Certifying the spin gap of a C₁₂H₁₂ non-Kekulé diradical with one octagon in the Hubbard model

The molecule is C₁₂H₁₂, with the SMILES [CH2]C(=C)C1=CC=CC=CC([CH2])=C1. Its 12 carbons, numbered in that order, have one π orbital each, and the 12 bonds are 1–2–3, 4–5–…–11, 2–4, 4–12 and 10–12. The Hamiltonian is H = −t Σ hᵢⱼ + U Σ nᵢ↑nᵢ↓, where hᵢⱼ = Σσ (c†ᵢσ cⱼσ + h.c.) hops along a bond. Here t = 1 and U = 1, so energies are in units of t.

For 12 π electrons in this finite lattice model, E(S) is the lowest energy with total spin S. Which spin lies lowest, and by how much?

Bounds are rounded outwards (lower ones down, upper ones up). Gaps and ratios come from the rounded numbers.

The Hückel levels are ±2.217, ±1.787, ±1.562, ±1.136, ±0.402 and 0 (twice), so 12 free electrons leave an open shell, with two in the two orbitals at 0. That level is spanned by |1⟩ − |3⟩ and |5⟩ − |7⟩ + |9⟩ − |12⟩, which share no atom. Atoms 1, 3, 4, 6, 8 and 10 form one sublattice, against six in the other, so Lieb's theorem gives S = 0, but not the size of the gap. The table has the first four of the seven possible spins.

S | multiplets | free electrons | E(S) ≤ (Lanczos vector)
0 | 226,512 | −14.21 | −11.6344
1 | 382,239 | −14.21 | −11.6244
2 | 196,625 | −13.40 | −11.0217
3 | 44,044 | −11.13 | −9.1455

The trial states suggest Δ = E(1) − E(0) ≈ 0.0100, but a positive lower bound on Δ needs a lower bound on E(1) above −11.6344. We minimize ⟨H⟩ over moments for which ⟨A†B⟩ is a positive semidefinite matrix, and verify the dual solution in interval arithmetic. The sector enters as ⟨A†Z⟩ = 0 for Z = Σnᵢ − 12 and the total Sᶻ − S and S⁺, which annihilate a multiplet's top state. Moments are averaged over particle–hole conjugation and the symmetry (1↔3). Rung 0 draws A and B from 1, cᵢσ, nᵢ, nᵢ↑nᵢ↓, cᵢ↑cᵢ↓ and the spins Sᵢ, and each later rung adds a family, all together with adjoints, spin-rotated images and i ↔ j.

rung | added | moments | seconds | E(0) ≥ | E(1) ≥ | Δ ≥ | Δ ≤
0 | – | 265 and 469 | 0.6 | −14.2082 | −14.2082 | −2.5738 | 2.5838
1 | nᵢ↓cᵢ↑ on the 12 atoms | 346 and 636 | 0.7 | −12.0079 | −11.8494 | −0.2150 | 0.3835
2 | Sᶻᵢcⱼ↑ + S⁻ᵢcⱼ↓ on the 12 bonds | 644 and 1273 | 3.5 | −11.7815 | −11.7260 | −0.0916 | 0.1571
3 | Sᶻᵢcₖ↑ + S⁻ᵢcₖ↓ on the 15 pairs i, k two bonds apart | 1290 and 2633 | 20 | −11.7166 | −11.6850 | −0.0506 | 0.0922
4 | c†ᵢσ cⱼσ′ and cᵢσ cⱼσ′ on the 12 bonds | 1643 and 3416 | 40 | −11.7131 | −11.6810 | −0.0466 | 0.0887

No rung proves Δ > 0: the last leaves 0.0566 between the bounds on E(1), which is 5.7 times the expected gap. The differences of each rung's two lower bounds, 0.1585, 0.0555, 0.0316 and 0.0321 from rung 1 on, are only estimates. At rung 2, a rotation-invariant mixture with only ⟨S²⟩ ≥ 2 has 644 moments and gives E(1) ≥ −11.7815, a loss of 0.0555. Keeping Sᶻ = 1 but dropping the condition on S⁺ gives −11.7263, a loss of 0.0003.

Some uncertified moments at rung 4, beside the symmetry-averaged trial states', are:

moment | S = 0, optimum | S = 0, trial | S = 1, optimum | S = 1, trial
⟨Sᶻ₁⟩ | 0.000 | 0.000 | 0.268 | 0.269
⟨Sᶻ₂⟩ | 0.000 | 0.000 | −0.033 | −0.033
⟨Sᶻ₄⟩ | 0.000 | 0.000 | −0.006 | −0.014
⟨Sᶻ₅⟩ | 0.000 | 0.000 | 0.125 | 0.140
⟨Sᶻ₆⟩ | 0.000 | 0.000 | −0.014 | −0.026
⟨Sᶻ₇⟩ | 0.000 | 0.000 | 0.128 | 0.142
⟨Sᶻ₈⟩ | 0.000 | 0.000 | −0.015 | −0.024
⟨Sᶻ₉⟩ | 0.000 | 0.000 | 0.132 | 0.142
⟨h₁₂⟩ | 1.274 | 1.279 | 1.277 | 1.284
⟨h₂₄⟩ | 0.750 | 0.739 | 0.738 | 0.723
⟨h₄₅⟩ | 1.049 | 1.040 | 1.045 | 1.036
⟨h₄,₁₂⟩ | 1.296 | 1.313 | 1.301 | 1.328
⟨h₅₆⟩ | 1.274 | 1.278 | 1.278 | 1.284
⟨h₆₇⟩ | 1.243 | 1.250 | 1.236 | 1.244
⟨h₇₈⟩ | 1.135 | 1.120 | 1.134 | 1.123
⟨h₈₉⟩ | 1.401 | 1.423 | 1.398 | 1.420
electrons per orbital at −1.136 | 1.978 | 1.975 | 1.979 | 1.978
electrons per orbital at −0.402 | 1.913 | 1.941 | 1.901 | 1.948
electrons per orbital at 0.000 | 1.000 | 1.000 | 1.000 | 1.000
electrons per orbital at 0.402 | 0.087 | 0.059 | 0.099 | 0.052

For other values of U the first rungs give these lower bounds on Δ.

U | E(0) ≤ | E(1) ≤ | difference | rung 1 | rung 2
2 | −9.534 | −9.505 | 0.029 | −0.564 | −0.229
4 | −6.606 | −6.562 | 0.044 | −0.993 | −0.419
8 | −3.809 | −3.777 | 0.032 | −1.018 | −0.434
16 | −1.988 | −1.970 | 0.018 | −0.669 | −0.275